Hydrogen in an octant of a ball: local-energy bounds

In atomic units, H = −½∇² − 1/r acts in the 3D continuum region r < 12, 0 < θ < π/2, 0 < φ < π/2, with ψ = 0 at r = 12 and ψ = 0 on the flat part of the boundary. Bound E, the second level with the angular factor sin²θ cos θ sin 2φ, from both sides. Levels are counted within that sector.

Bounds, including intermediate ones, are rounded outwards (lower ones down, upper ones up). Gaps and shortfalls come from the printed numbers.

Removing the wall at r = 12 lowers every level, to the Coulomb level n = 3 + 2 = 5, so E ≥ −1²/(2·5²) = −0.02000. A share 0.29 of the kinetic energy holds −1/r above its level n = 4, −0.03125/0.29. The other 0.71 sees the empty cavity, whose second level exceeds 0.3767, so E ≥ 0.71·0.3767 − 0.03125/0.29 ≥ 0.1596. The tangent 1/r ≤ 3/r² + 1/12 turns the empty cavity's Bessel order 7/2 into 5/2. That function's second positive zero exceeds 9.095, so E ≥ 9.095²/288 − 1/12 ≥ 0.2038.

The angular factor is an eigenfunction of the angular Laplacian with eigenvalue −12. Put r = 12x and write the radial function as r³ f(x). On 0 < x < 1,
  Hf = [−x f″ − 8f′ − 24f]/(288x).
The boundary condition is f(1) = 0. Any such f with one simple node and a bounded local energy e = Hf/f is the second eigenfunction of H − e, with eigenvalue 0, so E lies between the extremes of e. The node is put at x = 19/30. For e to stay finite, f needs f′(0) = −3f(0) (the cusp), f″(1) = −8f′(1) and f″(19/30) = −(240/19)f′(19/30).

The simplest choice is f = 4684697 − 14054091x + 4052016x² + 24522928x³ − 28508850x⁴ + 9303300x⁵ = (1 − x)(19 − 30x)(246563 − 103816x − 443782x² + 310110x³). Then e = (579741 − 331493x − 310110x²)/(2958756 − 1245792x − 5325384x² + 3721320x³), which is least at x = 1 and greatest near x = 0.74, so −0.569 ≤ E ≤ 0.262.

Degree 6 allows:
  f = (1 − x)(19 − 30x)(2527 − 1064x − 7436x² + 9254x³ − 3160x⁴) = 48013 − 144039x − 13338x² + 508270x³ − 736566x⁴ + 432460x⁵ − 94800x⁶,
  f′ = −144039 − 26676x + 1524810x² − 2946264x³ + 2162300x⁴ − 568800x⁵,
  f″ = −26676 + 3049620x − 8838792x² + 8649200x³ − 2844000x⁴,
  288x·Hf = 3697020x − 14927988x² + 20210424x³ − 8270016x⁴ − 2984640x⁵ + 2275200x⁶,
  e = (16215 − 23656x + 2032x² + 6320x³)/(60648 − 25536x − 178464x² + 222096x³ − 75840x⁴).
Expand both polynomials in x^j(1 − x)^(4 − j):
j | numerator | denominator | ratio
0 | 16215 | 60648 | 0.267
1 | 41204 | 217056 | 0.190
2 | 28354 | 108816 | 0.261
3 | 4276 | 31152 | 0.137
4 | 911 | 2904 | 0.314
The denominators are positive, so f has no other zero and e is a weighted mean of the ratios. Rows 3 and 4 prove 0.137 ≤ E ≤ 0.314. Subdivision sharpens that to 0.210 ≤ E ≤ 0.314, with e least near x = 0.78.

Degree 8 does better:
  f = (1 − x)(19 − 30x)(2527 − 1064x − 5536x² + 2337x³ + 6774x⁴ − 6717x⁵ + 1800x⁶) = 48013 − 144039x + 22762x² + 283747x³ − 151887x⁴ − 389439x⁵ + 566553x⁶ − 289710x⁷ + 54000x⁸,
  f′ = −144039 + 45524x + 851241x² − 607548x³ − 1947195x⁴ + 3399318x⁵ − 2027970x⁶ + 432000x⁷,
  f″ = 45524 + 1702482x − 1822644x² − 7788780x³ + 16996590x⁴ − 12167820x⁵ + 3024000x⁶,
  288x·Hf = 3047220x − 9058698x² − 126900x³ + 27011628x⁴ − 34844598x⁵ + 14794308x⁶ + 473040x⁷ − 1296000x⁸,
  e = (8910 − 3509x − 23489x² + 23945x³ − 3044x⁴ − 2400x⁵)/(40432 − 17024x − 88576x² + 37392x³ + 108384x⁴ − 107472x⁵ + 28800x⁶).
Expand both polynomials in x^j(1 − x)^(6 − j):
j | numerator | denominator | ratio
0 | 8910 | 40432 | 0.2204
1 | 49951 | 225568 | 0.2214
2 | 92616 | 432784 | 0.2140
3 | 73099 | 321488 | 0.2274
4 | 26417 | 125344 | 0.2108
5 | 5306 | 24640 | 0.2153
6 | 413 | 1936 | 0.2133
Rows 4 and 3, rounded outwards, prove 0.2107 ≤ E ≤ 0.2274. Subdivision sharpens that to 0.2133 ≤ E ≤ 0.2205, with e least at x = 1.

The next level in the sector is Δ ≈ 0.255 higher. Polynomials that share a numerical solution's node, near x = 0.6347, are fitted to flatten e about its energy. Checked exactly, they give:
degree | lower | upper | gap/Δ | seconds
7 | 0.208 | 0.226 | 0.071 | 0.01
9 | 0.21748 | 0.21810 | 0.0024 | 0.02
11 | 0.217734 | 0.217749 | 5.9e-5 | 0.02
13 | 0.21774113 | 0.21774135 | 8.6e-7 | 0.04

At E ≈ 0.21774 the eigenfunction's series begins 1 − 3x + 0.516x² + 5.86x³ − 3.93x⁴ − 4.55x⁵, and f/48013 begins 1 − 3x + 0.474x² + 5.91x³ − 3.16x⁴ − 8.11x⁵. The printed f of degree 8 has ⟨r⟩ ≈ 7.061, against 7.058 for the eigenfunction (both uncertified). Its bounds are 0.028 Δ apart, while its mean energy is only 3.6e-6 Δ below E (from unrounded values). With the node held at 19/30, the fit of degree 13 gives only 0.2153 ≤ E ≤ 0.2194, a gap of 0.016 Δ. The comparison bounds fall short of the best upper bound by 0.93 Δ (free atom), 0.23 Δ (shared kinetic energy) and 0.055 Δ (inverse-square tangent).

Local-energy bounds on the same level as the outer wall moves:
outer wall's r | lower | upper
8.4 | 0.54358 | 0.54359
10.8 | 0.28893 | 0.28894
12 | 0.21774 | 0.21775
15.6 | 0.09959 | 0.09960